Bounds on ⟨1/r₁₂⟩ and ⟨1/r₂⟩ in the lowest Pᵉ state of charges −1, −1, +2 with masses 2, 1, ∞

Particles 1, 2 and 3 have charges −1, −1, +2 and masses 2, 1, ∞, and move in continuous space. With ħ = 1,
H = p₁²/4 + p₂²/2 − 2/r₁ − 2/r₂ + 1/r₁₂,
where r₁ and r₂ are measured from particle 3.
The Pᵉ sector has L = 1 and even parity. Enclose ⟨1/r₁₂⟩ and ⟨1/r₂⟩ in the lowest Pᵉ state of the exact problem.

Bounds and intervals are rounded outwards (lower ends down, upper ends up). Percentages come from the printed bounds.

Let E(h) be the sector's lowest level for H + hO. The exact state of H is a trial function for it, so E(h) ≤ E(0) + h⟨O⟩, and for h > 0
(E(h) − E(0))/h ≤ ⟨O⟩ ≤ (E(0) − E(−h))/h.
Both sides need lower bounds on E(±h), but only an upper bound on E(0), which Rayleigh–Ritz gives. The lower bounds are Temple's E ≥ ⟨H⟩ − σ²/(ρ − ⟨H⟩), with σ² the variance of Lehmann's optimal function. The number ρ bounds the second level of H ± hO from below. It comes from a comparison atom with a fixed centre, by Bazley's projection, which replaces 1/r₁₂ by the inverse of the matrix of r₁₂ on a few hydrogenic states. If each energy is enclosed to within δ, then for small h the interval's width is about |E″|h + 2δ/h, and the two errors balance at h = √(2δ/|E″|).

O = 1/r₁₂ in the Pᵉ state. The functions are
ψ = AP(Ω) exp(−2r₁ − 0.91r₂) + AP(Ω − 1) exp(−3.4r₁ − 3.4r₂),
where wⱼ = xⱼ + iyⱼ, A = w₁z₂ − z₁w₂, and each P(n) is any polynomial of degree n in r₁, r₂, r₁₂ (absent for n < 0).
h | ⟨O⟩ at Ω = 3 (30 terms, 0.2 s) | ⟨O⟩ at Ω = 4 (55 terms, 0.7 s) | ⟨O⟩ at Ω = 6 (140 terms, 5 s)
0.1 | [0.259, 0.286] | [0.263, 0.284] | [0.264, 0.284]
0.03 | [0.260, 0.285] | [0.2701, 0.2774] | [0.2709, 0.2767]
0.01 | [0.245, 0.301] | [0.2707, 0.2769] | [0.2728, 0.2749]
0.003 | [0.18, 0.37] | [0.266, 0.282] | [0.27351, 0.27420]
0.001 | [0.00, 0.54] | [0.252, 0.295] | [0.27359, 0.27412]
0.0003 | [−0.7, 1.2] | [0.20, 0.35] | [0.2732, 0.2745]
At h = −0.001, H + hO = 0.25p₁² + 0.5p₂² − 2/r₁ − 2/r₂ + 0.999/r₁₂. Without the repulsion its second level is 2p3p at −1.22222, and projecting on 7 states gives −1.06375, which rounds down to ρ = −1.0638. The last column's entry at h = 0.001 comes from E(−0.001) ≥ −1.146618637, E(0) ≤ −1.146344522 and E(0.001) ≥ −1.146070930, and the others likewise from bounds that aren't shown. The Ritz functions themselves give ⟨O⟩ = 0.27479, 0.27396 and 0.27386, uncertified. Second differences of Ritz values give |E″| ≈ 0.19, so the balance predicts h ≈ 0.053 at Ω = 3 (δ = 2.7e-4), h ≈ 0.015 at Ω = 4 (δ = 2.1e-5) and h ≈ 0.0013 at Ω = 6 (δ = 1.7e-7).

O = 1/r₂ in the Pᵉ state.
h | ⟨O⟩ at Ω = 3 (30 terms, 0.1 s) | ⟨O⟩ at Ω = 4 (55 terms, 0.4 s) | ⟨O⟩ at Ω = 6 (140 terms, 4 s)
0.1 | [0.286, 0.328] | [0.290, 0.325] | [0.291, 0.325]
0.03 | [0.293, 0.322] | [0.302, 0.314] | [0.302, 0.313]
0.01 | [0.278, 0.336] | [0.3040, 0.3117] | [0.3062, 0.3096]
0.003 | [0.21, 0.40] | [0.300, 0.316] | [0.3073, 0.3085]
0.001 | [0.04, 0.58] | [0.286, 0.330] | [0.30756, 0.30824]
0.0003 | [−0.6, 1.2] | [0.23, 0.38] | [0.3072, 0.3086]
At h = −0.001, H + hO = 0.25p₁² + 0.5p₂² − 2/r₁ − 2.001/r₂ + 1/r₁₂. Without the repulsion its second level is 2p3p at −1.22244, and projecting on 7 states gives −1.06376, which rounds down to ρ = −1.0638. The last column's entry at h = 0.001 comes from E(−0.001) ≥ −1.146652755, E(0) ≤ −1.146344522 and E(0.001) ≥ −1.146036958, and the others likewise from bounds that aren't shown. The Ritz functions themselves give ⟨O⟩ = 0.30900, 0.30802 and 0.30790, uncertified. Second differences of Ritz values give |E″| ≈ 0.34, so the balance predicts h ≈ 0.040 at Ω = 3 (δ = 2.7e-4), h ≈ 0.011 at Ω = 4 (δ = 2.1e-5) and h ≈ 0.0010 at Ω = 6 (δ = 1.7e-7).

What follows, from the best two ends in each table.
0.27359 ≤ ⟨1/r₁₂⟩ ≤ 0.27412, a width of 0.19% of its midpoint. By Jensen's inequality ⟨r₁₂⟩ ≥ 3.64.
0.30756 ≤ ⟨1/r₂⟩ ≤ 0.30824, a width of 0.22% of its midpoint. By Jensen's inequality ⟨r₂⟩ ≥ 3.24.